Delsarte–Yudin and Cohn–Woo three-point bounds for 33 particles on the sphere S³ with the Riesz repulsion 1/r²

N = 33 classical particles lie on the unit sphere in ℝ⁴, and r is the chord between two. The energy E sums 1/r² over all 528 pairs, and E₀ is its minimum.

Bounds are rounded outwards (lower ones down, upper ones up) after allowing for numerical error, which can move even a round value. The percentages that pairs and triples leave or close come from the printed bounds, and shares of the slack are rounded so that they add up.

With t = x·y = 1 − r²/2, a pair has f(t) = 1/(2 − 2t). The zonal polynomials of S³ are P₁ = t, P₂ = (4t² − 1)/3, P₃ = 2t³ − t, P₄ = (16t⁴ − 12t² + 1)/5, P₅ = (16t⁵ − 16t³ + 3t)/3, P₆ = (64t⁶ − 80t⁴ + 24t² − 1)/7, … By the addition theorem, each structure factor S_k = 1 + (2/33) Σ_pairs P_k(t) is a sum of squares. For h = Σ c_k P_k,
E = 544.5 c₀ − 16.5 h(1) + Σ_pairs (f − h) + 16.5 Σ_(k≥1) c_k S_k,
so E₀ ≥ 544.5 c₀ − 16.5 h(1) if h ≤ f and c₁, c₂, … ≥ 0.

Where should h touch f? The uniform moments are ⟨t^j⟩ = 0, 1/4, 0, 1/8, 0, 5/64, 0, … If S₁ to S_m vanished, a particle's 32 partners would have Σ t^j = 33⟨t^j⟩ − 1 = −1, 29/4, −1, 25/8, −1, 101/64, −1, … up to j = m. Rule m, the Gauss or Radau quadrature for these sums, puts w partners at each root t of a polynomial. As f's derivatives are nonnegative, its Hermite interpolant there is an h ≤ f. Each has c_k ≥ 0, and proves E₀ ≥ 16.5 Σ w f. The last column is the rule's own 1 + Σ w P_(m+1)(t), which no real configuration can make negative. All entries are calculated from the unrounded t and w.
m | polynomial | t (w) | f(t) | lower bound | S_(m+1)
1 | 32t + 1 | −1/32 (32) | 0.4848 | 255.9 | −9.6
2 | (t + 1)(124t − 25) | −1 (6.2), 0.202 (25.8) | 0.2500, 0.6263 | 292.1 | −10
3 | 112t² + 12t − 25 | −0.529 (15.25), 0.422 (16.75) | 0.3270, 0.8649 | 321.3 | −4.5
4 | (t + 1)(150t² − 26t − 25) | −1 (2.08), −0.331 (16.78), 0.504 (13.14) | 0.2500, 0.3757, 1.008 | 331.22 | −3.8
5 | 38t³ + 12t² − 15t − 2 | −0.749 (6.67), −0.126 (14.85), 0.559 (10.48) | 0.2859, 0.4442, 1.134 | 336.37 | −0.74
6 | (t + 1)(208t³ + 42t² − 78t − 7) | −1 (0.52), −0.680 (7.31), −0.087 (14.06), 0.566 (10.11) | 0.2500, 0.2976, 0.4598, 1.152 | 336.862 | 2.8
At m = 7, 48t⁴ + 160t³ + 24t² − 60t − 7 has a root outside (−1, 1). Rule 6 has S₈ = 4.5, S₉ = −1.9, S₁₀ = 0.068, S₁₁ = 1.0, S₁₂ = 1.3. Imposing S_k ≥ 0 up to k = 22 gives 337.038.

For an explicit h of degree 5, round the nodes to −0.75, −0.75, −0.15, −0.15, 0.55, 0.55 (doubled where h is tangent). Calculated unrounded and shown to 5 decimals, f's divided differences are
order 0: 0.28571, 0.28571, 0.43478, 0.43478, 1.11111, 1.11111
order 1: 0.16327, 0.24845, 0.37807, 0.96618, 2.46914
order 2: 0.14197, 0.21604, 0.84016, 2.14707
order 3: 0.12345, 0.48009, 1.86702
order 4: 0.27434, 1.06687
order 5: 0.60964
h = 0.28571 + 0.16327(t + 0.75) + 0.14197(t + 0.75)² + 0.12345(t + 0.75)²(t + 0.15) + 0.27434(t + 0.75)²(t + 0.15)² + 0.60964(t + 0.75)²(t + 0.15)²(t − 0.55)
= 0.49767 + 0.46881t + 0.40602t² + 0.64469t³ + 1.03639t⁴ + 0.60964t⁵
= 0.72872 + 0.98167 P₁ + 0.88748 P₂ + 0.62717 P₃ + 0.32387 P₄ + 0.11431 P₅.
Here f − h = (t + 0.75)²(t + 0.15)²(t − 0.55)² f⁽⁶⁾(ξ)/720 ≥ 0, h(1) = 3.66322 and E₀ ≥ 336.3.

Could real particles follow rule 6? Call its shells A, B, C, D. The polynomials ℓ_a = Σ ℓ_ak P_k that are 1 on shell a and 0 on the others are −0.0368 − 0.2737 P₁ − 0.3316 P₂ − 1.0947 P₃, 0.3426 − 0.1182 P₁ + 1.6561 P₂ + 2.1169 P₃, 0.3009 − 0.6492 P₁ − 2.3645 P₂ − 1.4144 P₃, 0.3933 + 1.0411 P₁ + 1.04 P₂ + 0.3922 P₃. Sums of their products would be uniform averages, so a pair in shell c, at t, would carry 33 Σ ℓ_ak ℓ_bk P_k(t)/n_k − ℓ_a(1)δ_bc − ℓ_b(1)δ_ac triangles with the other sides a and b, where n_k = 1, 4, 9, 16 counts harmonics. The table uses the unrounded t and ℓ, and takes each triangle on one of its sides.
ab on c | Gram determinant | count
AA on A | −4 | 0.832
AB on A | −2.824 | −1.915
AC on A | −1.182 | 1.977
AD on A | −0.188 | −1.373
BB on A | −1.852 | 4.572
BC on A | −0.59 | −5.413
BD on A | −0.013 | 10.065
CC on A | −0.031 | 15.885
CD on A | −0.229 | 1.609
DD on A | −1.281 | −0.189
BB on B | −1.019 | −0.878
BC on B | −0.014 | 2.711
BD on B | 0.278 | 4.15
CC on B | 0.511 | 6.65
CD on B | 0.277 | 5.082
DD on B | −0.539 | 0.163
CC on C | 0.976 | 4.669
CD on C | 0.673 | 4.342
DD on C | 0.296 | 3.069
DD on D | 0.402 | 4.739
The count is negative for AB on A, AD on A, BC on A, DD on A and BB on B. The count is positive, although a negative determinant forbids the triangle, for AA on A, AC on A, BB on A, BD on A, CC on A, CD on A, BC on B and DD on B.

For three distinct particles x, y, z let u = x·y, v = x·z, p = y·z − uv and q = (1 − u²)(1 − v²). The zonal polynomials of the azimuths about x become Q₀ = 1, Q₁ = p, Q₂ = (3p² − q)/2, Q₃ = (5p³ − 3pq)/2, Q₄ = (35p⁴ − 30p²q + 3q²)/8, Q₅ = (63p⁵ − 70p³q + 15pq²)/8, … Averaged over triples, M_k[i, j] = 31⟨u^i v^j Q_k⟩ + ⟨u^(i+j) (1 − u²)^k⟩ is positive semidefinite, by the same addition theorem, and the Gram determinant requires q ≥ p². A semidefinite program adds this up to total degree D, and interval arithmetic verifies its bound.
D | moments | nearest shells t (w) with w > 0.06, uncertified | lower bound | seconds
12 | 101 | …, −0.71 (4.7), −0.31 (5.5), −0.02 (10.3), 0.52 (0.8), 0.57 (9.1) | 337.063 | 0.97
14 | 146 | …, −0.26 (7.1), −0.01 (7.9), 0.19 (0.8), 0.56 (8.5), 0.61 (1.3) | 337.185 | 3.3
16 | 203 | …, −0.16 (7.7), 0.06 (5.4), 0.45 (0.5), 0.57 (9.2), 0.66 (0.1) | 337.236 | 9.6

The best of 1000 numerical descents has, numerically, 5 kinds of site (12 + 8 + 6 + 6 + 1), with t from −0.906 to 0.610. Its verified energy gives 337.236 ≤ E₀ ≤ 337.793. Random positions average 528.0, so the correlation energy (the amount that the upper bound saves) is 190.2. Pairs alone leave 0.40% of the correlation energy. Triples close 3.3% of that at D = 12, 19.5% at D = 14 and 26.2% at D = 16, leaving 0.29%.

At D = 14 the gain over pairs (uncertified) falls to 14% without M₁, 46% without M₂, 41% without M₃ and 94% without M₅. It stays above 95% without any one of q ≥ p², M₀ and M₄. These tests don't cover the other constraints. At D = 16, S₁ to S₁₀ are 0, 0, 0, 0, 0.0015, 0.030, 3.6, 2.1, 0.27, 0.27 in the relaxed optimum (where 0 means under 10⁻⁴) and 1.2×10⁻⁶, 4.1×10⁻⁵, 0.0033, 0.018, 0.011, 0.14, 3.5, 1.8, 0.13, 0.94 in the trial. On the trial, the certificate's slack comes from penalized triangles (52%), M₂ (20%), M₄ (9%), M₃ (7%) and smaller terms (12%). No pair's slack can exceed the gap, so interval bounds on it show that a ground state has every r ≥ 0.43.